Ground state of a quantum tree with eight Dirichlet ends

The wires are AB, BC, CD, DE, DG, EF, FH, BO, CO, EO, FO, GO, GO, HO, HO of length 1. On each, the Hamiltonian is −d²/dx². At an end marked O, ψ = 0. At the vertices A to H, ψ is continuous and its outgoing slopes add up to zero. Bound the lowest level λ₁.

Bounds are rounded outwards (lower ones down, upper ones up), and the tabulated energies are rounded up. Gaps come from the printed bounds.

The total length is 15, and cutting AB would isolate a part from O, so rearrangement onto an interval with one free end gives λ₁ ≥ π²/900 ≥ 0.0109.

The torsion function w solves −w″ = 1. Its vertex values, named after the vertices, obey Σ(own − neighbour's)/ℓ = Σℓ/2, summed over a vertex's wires, of lengths ℓ:

2A − 2B = 1
−2A + 6B − 2C = 3
−2B + 6C − 2D = 3
−2C + 6D − 2E − 2G = 3
−2D + 6E − 2F = 3
−2E + 6F − 2H = 3
−2D + 6G = 3
−2F + 6H = 3

So (A, B, C, D, E, F, G, H) = (53, 42, 40, 45, 36, 30, 26, 21)/22.

wire | ℓ | w, with x from the first end | maximum | ∫w | ∫w²
AB | 1 | 53/22 − x²/2 | 53/22 at A | 74/33 | 5.051
BC | 1 | 21/11 + 9x/22 − x²/2 | 1.993 at x = 9/22 | 1.947 | 3.793
CD | 1 | 20/11 + 8x/11 − x²/2 | 2.083 at x = 8/11 | 2.015 | 4.067
DE | 1 | 45/22 + x/11 − x²/2 | 2.050 at x = 1/11 | 1.924 | 3.718
DG | 1 | 45/22 − 4x/11 − x²/2 | 45/22 at D | 56/33 | 2.943
EF | 1 | 18/11 + 5x/22 − x²/2 | 1.662 at x = 5/22 | 19/12 | 2.515
FH | 1 | 15/11 + x/11 − x²/2 | 1.368 at x = 1/11 | 41/33 | 1.559
BO | 1 | 21/11 − 31x/22 − x²/2 | 21/11 at B | 1.038 | 1.382
CO | 1 | 20/11 − 29x/22 − x²/2 | 20/11 at C | 0.992 | 1.262
EO | 1 | 18/11 − 25x/22 − x²/2 | 18/11 at E | 0.902 | 1.037
FO | 1 | 15/11 − 19x/22 − x²/2 | 15/11 at F | 0.765 | 0.742
GO | 1 | 13/11 − 15x/22 − x²/2 | 13/11 at G | 0.674 | 0.572
GO | 1 | 13/11 − 15x/22 − x²/2 | 13/11 at G | 0.674 | 0.572
HO | 1 | 21/22 − 5x/11 − x²/2 | 21/22 at H | 0.561 | 0.392
HO | 1 | 21/22 − 5x/11 − x²/2 | 21/22 at H | 0.561 | 0.392

For a positive function, the least value of −w″/w is a lower bound (Barta), so λ₁ ≥ 1/max w ≥ 0.4150. As a trial state, w gives λ₁ ≤ ∫w/∫w² ≈ 18.82/30.00, at most 0.6274.

A bound on λ₂ comes from the trace of the Green function. Between vertices it is the inverse R of the conductance matrix, and 594R has the lower triangle

A: 963
B: 369 369
C: 144 144 288
D: 63 63 126 315
E: 24 24 48 120 272
F: 9 9 18 45 102 261
G: 21 21 42 105 40 15 233
H: 3 3 6 15 34 87 5 227

Setting ψ = 0 at all vertices lowers no level, and reduces Σ1/λₙ by T = Σℓ(Rᵤᵤ + Rᵤᵥ + Rᵥᵥ)/3 = (1701 + 801 + 729 + 707 + 653 + 635 + 575 + 369 + 288 + 272 + 261 + 233 + 233 + 227 + 227)/1782 = 293/66. It leaves the lowest levels π² and π². So 1/λ₁ ≤ T + 1/π², or λ₁ ≥ 0.2202, and 1/λ₂ ≤ T + 2/π² − 1/0.6274, or λ₂ ≥ 0.328. That fails to clear 0.6274.

Grounding one more vertex (ψ = 0 there) gives a lowest level of at most λ₂. The new torsion function peaks at 1.906 for A, 1.762 for B, 3/2 for C, 2 for D, 77/34 for E, 2.362 for F, 2.303 for G and 2.396 for H. With C grounded it has A = 3/2, B = 1, D = 5/4, E = 4/3, F = 5/4, G = 11/12, H = 11/12 and peaks at A, so Barta gives λ₂ ≥ 0.666.

With more digits, the energy of w is 18.8182/29.9959 ≈ 0.62736, and its variance is 15/29.9959 − 0.62736² ≈ 0.10649. Temple's bound is 0.62736 − 0.10649/(0.666 − 0.62736), which leaves nothing. Each further step solves −v″ = w and replaces w by v. The table gives its energy and variance, and Temple's bound both with λ₂ ≥ 0.666 and with λ₂ ≥ 0.912, which an exact count of levels proves.

step | upper | variance | lower, with 0.666 | with 0.912 | smaller gap/upper | time so far
1 | 0.6274 | 0.10649 | no bound | 0.2532 | 60% | <1 ms
2 | 0.5912 | 0.00614 | 0.5091 | 0.5720 | 3.2% | 3 ms
3 | 0.58236 | 0.00191 | 0.5595 | 0.5765 | 1.0% | 5 ms
4 | 0.57911 | 0.00072 | 0.5708 | 0.5769 | 0.38% | 7 ms

With the bound on λ₂ at 1.57 times the last energy, this converges slowly. On a wire of length ℓ, a solution of energy k² is fixed by its end values, which allows an exact count. The number of levels below k² is Σ⌊kℓ/π⌋ plus the number of negative Gaussian pivots of the vertex matrix with diagonal Σ cot kℓ and off-diagonals −1/sin kℓ.

Here every kℓ is below π, so only the pivots count.

k | pivots, A to H | count
0.7596 | 1.05, 1.16, 1.34, 1.58, 1.82, 2.00, 0.282, 0.0021 | 0
0.7597 | 1.05, 1.16, 1.33, 1.58, 1.82, 2.00, 0.275, −0.063 | 1

The count alone gives 0.57699 ≤ λ₁ ≤ 0.57715.